Two-electron density-matrix bounds for HNNH⁺ with N1–N2 at 2 Å, (9e, 9o)

The model geometry is planar C2h, with these bond lengths in Å: N1–N2 1.16; N1–H1, N2–H2 1.05. Angle: H1–N1–N2 126°. Dihedral: H1–N1–N2–H2 180°. From there N1–N2 is set to 2 Å, the pieces moving rigidly. H is the Coulomb Hamiltonian of 9 electrons in the 9 natural orbitals of a ²Ag CASSCF/cc-pVDZ solution, with 3 inner orbitals (1 ag, 1 au, 1 bu) kept full. This finite model is defined by its integrals in double precision, and its lower bounds say nothing about the continuum.

Orbitals (C2h labels; main atomic weights):
1 (ag): mainly s; N 2s 81%, H 1s 16%
2 (bu): mixed; N 2s 57%, H 1s 25%
3 (ag): σ(N–N, N–H); N 2p 79%, H 1s 16%
4 (bu): in-plane π(N1–N2); N 2p 65%, N 2s 29%
5 (ag): in-plane π*(N1–N2); N 2p 94%
6 (bu): σ*(N1–N2); N 2p 93%
7 (bu): σ*(N–H); H 1s 62%, N 2p 23%
8 (ag): σ*(N–H); H 1s 60%, N 2p 23%
9 (bg): π*(N1–N2); N 2p 97%

The determinant Φ with occupations |222210000⟩ and unpaired spins up lies at −109.3093 hartree. E is H's lowest doublet eigenvalue, in millihartree (mEh) from there, and −E will be called the correlation energy. How closely does each positivity condition bound E, and what does it forbid?

Energy bounds are rounded outwards (lower ones down, upper ones up). The gaps and percentages that follow come from the printed numbers, and are rounded down where marked ≥.

⟨H⟩ is linear in the one- and two-electron density matrices (the moments), so its minimum under conditions that every state obeys is a lower bound, here certified in interval arithmetic. The minimizing moments are called the optimum. With annihilators a, occupations n = a†a and their total N, ⟨B†B⟩ ≥ 0 for any linear combination B of monomials aa (D), a†a† (Q) or a†a (G). For aaa (T1) or a†aa (T2), the three-electron terms cancel in ⟨B†B + BB†⟩ ≥ 0. With S_z = S = 1/2, the sum rules are ⟨X(N↑ − 5)⟩ = ⟨X(N↓ − 4)⟩ = ⟨XS₊⟩ = 0 for X = 1 or a†a. They fix 10 ↑↑, 20 ↑↓ and 6 ↓↓ electron pairs, and 6, 20 and 10 hole pairs. The 1,671 distinct moments fill blocks of these sizes.
operators | Ag | Bg | Au | Bu
D, Q, ΔS_z = 0 | 33 | 8 | 8 | 32
D, Q, ΔS_z = ±1 | 12 | 4 | 4 | 16
G, ΔS_z = 0 | 66 | 16 | 16 | 64
G, ΔS_z = ±1 | 33 | 8 | 8 | 32
T1, ΔS_z = ±1/2 | 116 | 44 | 48 | 116
T1, ΔS_z = ±3/2 | 28 | 12 | 16 | 28
T2, ΔS_z = ±1/2 | 384 | 141 | 144 | 384
T2, ΔS_z = ±3/2 | 116 | 44 | 48 | 116

H couples Φ by V = 147 mEh to a function with occupations |222111000⟩ that lies Δ = 491 above it, so those two alone reach about Δ/2 − √(V² + Δ²/4) = −41. Full CI (2,352 ²Ag functions) gives a state Ψ with the leading weights |222210000⟩ 0.885, |222111000⟩ 0.051, |221121000⟩ 0.0070, |221202000⟩ 0.0060, |222010002⟩ 0.0051, |222012000⟩ 0.0048 and occupations 1.985, 1.979, 1.959, 1.906, 1.000, 0.108, 0.022, 0.022, 0.018. Another doublet lies only about 41 mEh higher, so an optimum may resemble a mixture of states more than Ψ. Ψ proves E ≤ −126.214 and is numerically exact, so a lower bound's gap to that is its own slack. Among cheaper upper bounds, CISD (150 functions) gives −117.9, CISDT (602 functions) gives −123.4 and CISDTQ (1,359 functions) gives −126.087, with excitations counted by orbital occupations.

In the ladder, Pauli caps each spin orbital at one electron. An eigenvalue is the least value of a condition's mean square over B with coefficients of norm 1, and the last column has those below −10⁻⁵ of the next two conditions, at each optimum.
conditions | E ≥ | gap | gap over −E | seconds | eigenvalues
D | −9425 | 9298.786 | 7367% | 1.4 | Q −3.5, G −16
D+Pauli | −6619 | 6492.786 | 5144% | 1.5 | Q −1.0, G −6.5
DQ | −2311 | 2184.786 | 1731% | 1.3 | G −3.0, T1 −0.44
DG | −194.1 | 67.886 | 54% | 1.7 | Q −0.084, T1 −0.083
DQG | −162.6 | 36.386 | 29% | 1.9 | T1 −0.023, T2 −0.030
DQG+T1 | −144.06 | 17.846 | 14% | 3.4 | T2 −0.0091
DQG+T2 | −127.957 | 1.743 | 1.4% | 26 | T1 −0.00089
DQG+T1+T2 | −127.867 | 1.653 | 1.3% | 29 | –

D alone lets orbital 2 [mixed] hold 4.23 electrons, and Pauli closes 30% of the D gap.

The D+Pauli optimum violates Q, for example on orbitals 2 [mixed] and 4 [in-plane π(N1–N2)]. For B = a†₂↑a†₄↑, B†B = (1−n₂↑)(1−n₄↑) = 1 − n₂↑ − n₄↑ + n₂↑n₄↑ has the rounded mean 0.000 in Ψ, but −0.868 in that optimum. In all, Q closes 66% of the D+Pauli gap. Imposing this inequality alone gives E ≥ −6605, or 0.3% of the gain from Q. All of Q on these 2 orbitals gives E ≥ −6554, or 1.5% of that gain.

The DQ optimum violates G, for example on orbital 4 [in-plane π(N1–N2)]. For B = a†₄↑a₄↓, B†B = (1−n₄↑)n₄↓ = n₄↓ − n₄↑n₄↓ has the mean 0.014 in Ψ, but −0.375 in that optimum. In all, G closes 98% of the DQ gap. Imposing this inequality alone gives E ≥ −2307, or 0.2% of the gain from G.

The DG optimum violates Q, for example on orbitals 3 [σ(N–N, N–H)], 4 [in-plane π(N1–N2)] and 5 [in-plane π*(N1–N2)]. Take B₁ = a†₄↓a†₅↑ and B₂ = a†₃↑a†₄↓.
rounded mean of | Ψ | DG
B₁†B₁ = (1−n₄↓)(1−n₅↑) = 1 − n₄↓ − n₅↑ + n₄↓n₅↑ | 0.036 | 0.047
B₂†B₂ = (1−n₃↑)(1−n₄↓) = 1 − n₃↑ − n₄↓ + n₃↑n₄↓ | 0.008 | 0.012
B₁†B₂ = (1 − n₄↓)a†₃↑a₅↑ | 0.012 | 0.040
In the last column the cross term's size exceeds the Cauchy–Schwarz limit √(0.047×0.012) = 0.024. For B = B₁ − B₂, ⟨B†B⟩ = 0.047 + 0.012 − 2×0.040 = −0.021, against 0.020 in Ψ. In all, Q closes 46% of the DG gap. Imposing this 2×2 block alone gains next to nothing. All of Q on these 3 orbitals gives E ≥ −193.3, or 2.5% of the gain from Q.

The DQG optimum violates T1, for example on orbitals 1 [mainly s], 3 [σ(N–N, N–H)], 6 [σ*(N1–N2)] and 9 [π*(N1–N2)]. Take B₁ = a₉↑a₆↓a₁↓ and B₂ = a₉↑a₆↓a₃↓ (braces are anticommutators).
rounded mean of | Ψ | DQG
{B₁†, B₁} = n₁↓n₆↓n₉↑ + (1−n₁↓)(1−n₆↓)(1−n₉↑) = 1 − n₁↓ − n₆↓ − n₉↑ + n₁↓n₆↓ + n₁↓n₉↑ + n₆↓n₉↑ | 0.0041 | 0.0100
{B₂†, B₂} = n₃↓n₆↓n₉↑ + (1−n₃↓)(1−n₆↓)(1−n₉↑) | 0.0088 | 0.0060
{B₁†, B₂} = [n₆↓n₉↑ − (1−n₆↓)(1−n₉↑)]a†₁↓a₃↓ = −(1 − n₆↓ − n₉↑)a†₁↓a₃↓ | 0.0040 | 0.0119
In the last column the cross term's size exceeds the Cauchy–Schwarz limit √(0.0100×0.0060) = 0.0077. For B = B₁ − B₂, ⟨B†B + BB†⟩ = 0.0100 + 0.0060 − 2×0.0119 = −0.0078, against 0.0049 in Ψ. In all, T1 closes 51% of the DQG gap. Imposing this 2×2 block alone gains next to nothing. All of T1 on these 4 orbitals gains next to nothing.

The DQG optimum violates T2, for example on orbitals 7, 8 [σ*(N–H)] and 9 [π*(N1–N2)]. Take B₁ = a†₇↑a₉↑a₈↓ and B₂ = a†₈↑a₉↑a₇↓.
rounded mean of | Ψ | DQG
{B₁†, B₁} = (1−n₇↑)n₈↓n₉↑ + n₇↑(1−n₈↓)(1−n₉↑) = n₇↑ − n₇↑n₈↓ − n₇↑n₉↑ + n₈↓n₉↑ | 0.0069 | 0.0036
{B₂†, B₂} = n₇↓(1−n₈↑)n₉↑ + (1−n₇↓)n₈↑(1−n₉↑) | 0.0068 | 0.0007
{B₁†, B₂} = −[n₉↑ + (1−n₉↑)]a†₈↑a†₈↓a₇↓a₇↑ = −a†₈↑a†₈↓a₇↓a₇↑ | −0.0043 | −0.0058
In the last column the cross term's size exceeds the Cauchy–Schwarz limit √(0.0036×0.0007) = 0.0016. For B = B₁ + B₂, ⟨B†B + BB†⟩ = 0.0036 + 0.0007 − 2×0.0058 = −0.0073, against 0.0051 in Ψ. In all, T2 closes 95% of the DQG gap. Imposing this 2×2 block alone gains next to nothing. All of T2 on these 3 orbitals gains next to nothing.

The DQG+T1 optimum violates T2, for example on orbitals 2 [mixed], 4 [in-plane π(N1–N2)] and 9 [π*(N1–N2)]. Take B₁ = a†₉↑a₉↓a₄↓ and B₂ = a†₉↑a₉↓a₂↓.
rounded mean of | Ψ | DQG+T1
{B₁†, B₁} = n₄↓(1−n₉↑)n₉↓ + (1−n₄↓)n₉↑(1−n₉↓) = n₉↑ − n₄↓n₉↑ + n₄↓n₉↓ − n₉↑n₉↓ | 0.0000 | 0.0146
{B₂†, B₂} = n₂↓(1−n₉↑)n₉↓ + (1−n₂↓)n₉↑(1−n₉↓) | 0.0000 | 0.0012
{B₁†, B₂} = [(1−n₉↑)n₉↓ − n₉↑(1−n₉↓)]a†₄↓a₂↓ = −(n₉↑ − n₉↓)a†₄↓a₂↓ | 0.0000 | −0.0052
In the last column the cross term's size exceeds the Cauchy–Schwarz limit √(0.0146×0.0012) = 0.0042. For B = B₁ + 3B₂, ⟨B†B + BB†⟩ = 0.0146 + 9×0.0012 − 6×0.0052 = −0.0058, against 0.0000 in Ψ. In all, T2 closes 91% of the DQG+T1 gap. Imposing this 2×2 block alone gains next to nothing. All of T2 on these 3 orbitals gains next to nothing.

The optima's moments, here and above, are uncertified. In this selection, n with no arrow counts both spins, and S is an orbital's spin.
rounded mean of | Ψ | DQG+T1+T2 | DQG+T1 | DQG | DQ
n₁ | 1.985 | 1.984 | 1.980 | 1.970 | 1.000
n₂ | 1.979 | 1.978 | 1.975 | 1.970 | 1.000
n₃ | 1.959 | 1.953 | 1.923 | 1.916 | 1.000
n₄ | 1.906 | 1.898 | 1.852 | 1.843 | 1.000
n₅ | 1.000 | 0.998 | 0.985 | 0.974 | 1.000
n₆ | 0.108 | 0.117 | 0.135 | 0.159 | 1.000
n₇ | 0.022 | 0.023 | 0.027 | 0.030 | 1.000
n₈ | 0.022 | 0.023 | 0.026 | 0.030 | 1.000
n₉ | 0.018 | 0.026 | 0.097 | 0.108 | 1.000
a†₉↑a†₉↓a₄↓a₄↑ | −0.070 | −0.077 | −0.071 | −0.086 | −0.466
a†₆↑a†₆↓a₄↓a₄↑ | −0.067 | −0.065 | −0.053 | −0.039 | −0.280
a†₆↑a†₆↓a₃↓a₃↑ | −0.059 | −0.061 | −0.076 | −0.097 | −0.127
S₄·S₅ | −0.026 | −0.025 | −0.028 | −0.028 | 0.643
S₅·S₆ | −0.025 | −0.024 | −0.024 | −0.019 | 0.197

So −127.867 ≤ E ≤ −126.214. CISD provably holds at least 117.9/162.6 ≥ 72.5% of the correlation energy by DQG, and 117.9/127.867 ≥ 92.2% by DQG+T1+T2.